Free energy of the Ising antiferromagnet on the Union Jack lattice with two types of bond

The infinite Union Jack lattice has sites A and B in each cell (x,y). With a bare letter meaning cell 0, the bonds of type 1 are the translates of A–A(1,0), A–B, A–B(−1,0), A–B(0,−1) and A–B(−1,−1); those of type 2 are the translates of A–A(0,1). Each site has a spin + or −, and δᵢⱼ is 1 for equal spins and 0 otherwise. The Boltzmann weight has a factor (3/4)^δᵢⱼ for each bond of type 1 and (2/3)^δᵢⱼ for each bond of type 2. Up to a shift of the energy's zero, that is H = −ΣJσᵢσⱼ with βJ₁ = −0.144 and βJ₂ = −0.203. Z sums these weights on a box of N sites with free boundaries. Bound p = lim (ln Z)/N, which is −βf per site.

Bounds are rounded outwards (lower ones down, upper ones up). Gaps and percentages come from the printed numbers.

The best product state found is uniform. By Gibbs–Bogoliubov, p is at least any state's entropy plus its mean log weight, here ln 2 + (5/4) ln(3/4) + (1/4) ln(2/3), so p ≥ 0.2321.

Order the sites by y, then x, then letter, and write the weight as a product of one factor W per site, which depends on that site and on a few earlier ones, its shield. Summing over the last site turns its W into a number R(shield), and so on backwards, so each site multiplies Z by between min R and max R. Moving a positive factor from some sites in one W to their translates in another leaves p unchanged, and can make R more even. Each site is numbered 0, and its shield 1, 2, … is the first k of its list, but always includes those before the semicolon, with which it interacts.
A: B(−1,0), A(−1,0), B(0,−1), A(0,−1), B(−1,−1); A(1,−1), B(1,−1), B(−2,0), A(2,−1), B(2,−1), A(−2,0), A(3,−1)
B: A; A(1,−1), B(1,−1), B(−1,0), B(0,−1), A(2,−1), B(2,−1), A(−1,0), B(−2,0), A(3,−1), B(3,−1), A(−2,0)
Shield states are listed up to reversing all spins.

With nothing moved, only the sites that interact with site 0 matter.
A: W = (3/4)^(δ₀₁ + δ₀₂ + δ₀₃ + δ₀₅) · (2/3)^δ₀₄, so R(+++++) = 27/128 + 1 = 155/128, R(++++−) = R(++−++) = R(+−+++) = R(+−−−−) = 9/32 + 3/4 = 33/32, R(+++−+) = 81/256 + 2/3 = 755/768, R(+++−−) = R(++−−+) = R(+−+−+) = R(+−−+−) = 27/64 + 1/2 = 59/64, and otherwise R = 15/16.
B: W = (3/4)^δ₀₁, and R = 3/4 + 1 = 7/4 always.
Hence 59/64 × 7/4 ≤ e^(2p) ≤ 155/128 × 7/4, and 0.239 ≤ p ≤ 0.376.

At k = 1, move factors from 2,5 of A to 0,3 of A; 4,5 of A to 0,1 of A and 3,4 of A to 0,1 of B.
A: W = (3/4)^(δ₀₁ + δ₀₂ + δ₀₃ + δ₀₅) · (2/3)^δ₀₄ · (14/13)^(δ₀₃ − δ₂₅) · (11/10)^(δ₀₁ − δ₄₅) · (15/16)^δ₃₄, so R(+++++) = 0.9892, R(++++−) = 1.015, R(+++−+) = 0.9671, R(+++−−) = 0.9089, R(++−++) = 0.9430, R(++−+−) = 0.4125 + 0.6058 ≈ 1.018, R(++−−+) = 0.8727, R(++−−−) = 0.5273 + 0.3442 = 0.8715, R(+−+++) = 0.9232, R(+−++−) = 0.8764, R(+−+−+) = 0.9998, R(+−+−−) = 0.8791, R(+−−++) = 0.9257, R(+−−+−) = 0.9326, R(+−−−+) = 0.9587, R(+−−−−) = 0.8926.
B: W = (3/4)^δ₀₁ · (16/15)^δ₀₁, and R = 4/5 + 1 = 9/5 always.
Hence, rounding outwards, 0.8715 × 9/5 ≤ e^(2p) ≤ 1.019 × 9/5, and 0.225 ≤ p ≤ 0.304.

At k = 2, move factors from 2,5 of A to 0,3 of A; 4,5 of A to 0,1 of A; 1,2 of A to 0,1 of B; 1,4 of A to 0,2 of B and 3,4 of A to 0,1 of B.
A: W = (3/4)^(δ₀₁ + δ₀₂ + δ₀₃ + δ₀₅) · (2/3)^δ₀₄ · (16/15)^(δ₀₃ − δ₂₅) · (13/12)^(δ₀₁ − δ₄₅) · (33/34)^δ₁₂ · (28/29)^δ₁₄ · (41/42)^δ₃₄, so R(+++++) = 0.9846, R(++++−) = 0.9834, R(+++−+) = 0.9393, R(+++−−) = 0.8847, R(++−++) = 0.8959, R(++−+−) = 0.9430, R(++−−+) = 0.4060 + 0.4737 = 0.8797, R(++−−−) = 0.8828, R(+−+++) = 0.9353, R(+−++−) = 0.8799, R(+−+−+) = 0.4875 + 0.5000 = 0.9875, R(+−+−−) = 0.8870, R(+−−++) = 0.8968, R(+−−+−) = 0.8976, R(+−−−+) = 0.9853, R(+−−−−) = 0.9398.
B: W = (3/4)^δ₀₁ · (34/33)^δ₀₁ · (29/28)^δ₀₂ · (42/41)^δ₀₁, so R(++) = 0.820 + 1 = 1.820, R(+−) = 0.7916 + 1.0357 ≈ 1.827.
Hence, rounding outwards, 0.8797 × 1.819 ≤ e^(2p) ≤ 0.9875 × 1.828, and 0.235 ≤ p ≤ 0.296.

Next, arbitrary moved factors are optimized for each side separately, the lower one by a local search. The upper bound is then the Markov entropy decomposition, which replaces the entropy per site by that of a site given its shield. Gaps are relative to Δ = p − 0.2322, the gain over uniformly random states, which is 0.0304 at the midpoint of the best bounds.
k | shield states | p ≥ | p ≤ | gap/Δ | time
1 | 17 | 0.242 | 0.293 | 168% | 0.09 s
2 | 18 | 0.242 | 0.293 | 168% | 0.08 s
3 | 20 | 0.243 | 0.282 | 128% | 0.09 s
4 | 24 | 0.244 | 0.281 | 122% | 0.09 s
6 | 64 | 0.254 | 0.270 | 53% | 0.1 s
8 | 256 | 0.2602 | 0.2650 | 16% | 0.2 s
10 | 1,024 | 0.26216 | 0.26311 | 3.1% | 0.7 s
12 | 4,096 | 0.26232 | 0.26295 | 2.1% | 14 s

The Bethe approximation, 0.2682, lies 17% of Δ above the best upper bound. At k = 8, the upper bound is 0.376 with nothing moved, no better with one-site factors, 0.2656 with pairs, no better with triples and 0.2650 with four-site factors, as with all factors.

The local distribution that attains the k = 12 upper bound has, uncertified, ⟨δᵢⱼ⟩ = 0.445 on type 1 and ⟨δᵢⱼ⟩ = 0.411 on type 2, against 0.500 and 0.500 in the product state. With the weight (2/3)^(δᵢⱼ) changed to w^(δᵢⱼ), w = 20/33 gives p ≤ 0.24392 and w = 11/15 gives p ≤ 0.28313. As p is convex in ln w, with slope (1/2)⟨δᵢⱼ⟩ on type 2, chords to p ≥ 0.26232 prove 0.386 ≤ ⟨δᵢⱼ⟩ ≤ 0.437, averaged over bonds of type 2.